Cutting an acyclic C₁₂H₁₄ non-Kekulé diradical into fragments: lower bounds in the Hubbard model

The molecule is C₁₂H₁₄, with the SMILES [CH2]C(=C)C=C(C=CC=C)C([CH2])=C. Its 12 carbons, numbered in that order, have one π orbital each, and the 11 bonds are 1–2–3, 4–5–6–7–8–9, 10–11, 2–4, 5–10 and 10–12. The Hamiltonian is H = −t Σ hᵢⱼ + U Σ nᵢ↑nᵢ↓, where hᵢⱼ = Σσ (c†ᵢσ cⱼσ + h.c.) hops along a bond. Here t = 1 and U = 8, so energies are in units of t.

We bound E₀, the lowest energy of this finite lattice model with 12 π electrons, using interacting pieces of at most six atoms.

Bounds are rounded outwards (lower ones down, upper ones up, after a tiny safety margin that can shift even round values). Gaps and percentages come from the printed numbers.

From above, the best determinant found, which breaks spin symmetry with |n↑ − n↓| up to 0.97, gives −2.699 and a Lanczos vector of spin 0 over 853,776 determinants gives E₀ ≤ −3.541, with a hopping energy of −6.70. For a lower bound, put xᵢ = nᵢ − 1 and qᵢ = xᵢ²/2. Since Σxᵢ = 0, the on-site terms equal 8Σqᵢ. If H is cut into pieces, E₀ is at least the sum of their lowest eigenvalues, each taken over all electron numbers N and spins S (Anderson's bound).

Start with the stars (an atom and its neighbours). A piece that lies inside a larger one is dropped. Each term is shared equally among those of the seven pieces that contain it.

piece | how many | N, S | energy ≥
−(h₁₂ + h₂₃) − (1/2)h₂₄ + 8(q₁ + q₃) + 4q₂ + (8/3)q₄ | 1 | 4, 1 | −1.0038
−(1/2)(h₂₄ + h₄₅) + 4q₂ + (8/3)q₄ + 2q₅ | 1 | 3, 1/2 | −0.4887
−(1/2)(h₄₅ + h₅₆ + h₅,₁₀) + (8/3)(q₄ + q₆) + 2q₅ + 4q₁₀ | 1 | 4, 1 | −0.6822
−(1/2)(h₅₆ + h₆₇) + 2q₅ + (8/3)(q₆ + q₇) | 1 | 3, 1/2 | −0.5282
−(1/2)h₅,₁₀ − (h₁₀,₁₁ + h₁₀,₁₂) + 2q₅ + 4q₁₀ + 8(q₁₁ + q₁₂) | 1 | 4, 1 | −1.0157
−(1/2)(h₆₇ + h₇₈) + (8/3)(q₆ + q₇) + 4q₈ | 1 | 3, 1/2 | −0.4576
−(1/2)h₇₈ − h₈₉ + (8/3)q₇ + 4q₈ + 8q₉ | 1 | 3, 1/2 | −0.6995

So E₀ ≥ −1.0038 − 0.4887 − 0.6822 − 0.5282 − 1.0157 − 0.4576 − 0.6995 = −4.8757. The pieces' ground states disagree: ⟨h₄₅⟩ is 0.87 in {4, 5, 6, 10} but 1.10 in {2, 4, 5} (the symmetry-averaged trial state has 0.71), and ⟨q₅⟩ is 0.020 in {5, 10, 11, 12} but 0.094 in {4, 5, 6, 10} (the trial state has 0.047). Moving a little of a term to the piece where it contributes the higher energy raises the sum.

The next table tunes the shares, then adds a free-electron piece that spans the whole graph (its minimum is −Σ|one-electron levels|), and then lets overlapping pieces trade terms Sᵢ·Sⱼ, xᵢxⱼ and longer hops that cancel in the sum.

pieces | how many | atoms in each | equal | tuned | free piece | trades | gap/hopping energy | seconds
bonds | 11 | 2 | −8.810 | −8.558 | −8.249 | −8.249 | 70% | 2.2
stars | 7 | 3–4 | −4.876 | −3.955 | −3.955 | −3.898 | 5.3% | 3.9
connected triples | 13 | 3 | −5.513 | −4.781 | −4.781 | −4.684 | 17% | 5.1
connected sets of four | 15 | 4 | −5.401 | −3.875 | −3.875 | −3.774 | 3.5% | 11
bonds with all their neighbours | 6 | 4–6 | −4.814 | −3.722 | −3.722 | −3.681 | 2.1% | 14

For the bonds with all their neighbours, the three steps remove 86%, 0% and 3% of the equal shares' gap.

Here is a whole certificate on the bonds with all their neighbours, with the shares from the column “tuned” rounded. A piece's slack is its mean in the trial state less its bound.

piece | copies | N, S | energy ≥ | slack
−(h₁₂ + h₂₃ + h₂₄) − 0.4h₄₅ + 8(q₁ + q₂ + q₃) + 6.87q₄ − 0.2q₅ | 1 | 4, 1 or 6, 1 | −1.112 | 0.029
0.02(q₄ + q₅) | 1 | 2, 0 or 2, 1 | −0.001 | 0.003
−0.43h₄₅ − 0.85h₅₆ − 0.29h₅,₁₀ − 0.53h₆₇ + 0.98q₄ + 5.71q₅ + 8.04q₆ + 0.55q₇ − 0.03q₁₀ | 1 | 5, 1/2 | −0.719 | 0.096
−0.17h₄₅ − 0.14h₅₆ − 0.71h₅,₁₀ − (h₁₀,₁₁ + h₁₀,₁₂) + 0.13q₄ + 2.47q₅ − 0.03q₆ + 8.03q₁₀ + 8(q₁₁ + q₁₂) | 1 | 6, 0 | −0.985 | 0.031
−0.01(h₅₆ + h₇₈) − 0.03h₆₇ + 0.24q₆ + 0.18q₇ + 0.02q₈ | 1 | 4, 0 | −0.019 | 0.003
−0.44h₆₇ − 0.99h₇₈ − h₈₉ − 0.25q₆ + 7.27q₇ + 7.98q₈ + 8q₉ | 1 | 3, 1/2 or 5, 1/2 | −0.896 | 0.029

So E₀ ≥ −1.112 − 0.001 − 0.719 − 0.985 − 0.019 − 0.896 = −3.732. The slacks add up to 0.191, which is this certificate's gap, and 50% of that lies in the piece on {4, 5, 6, 7, 10}. The best entry in the table of all the cuts gives −3.681 ≤ E₀ ≤ −3.541.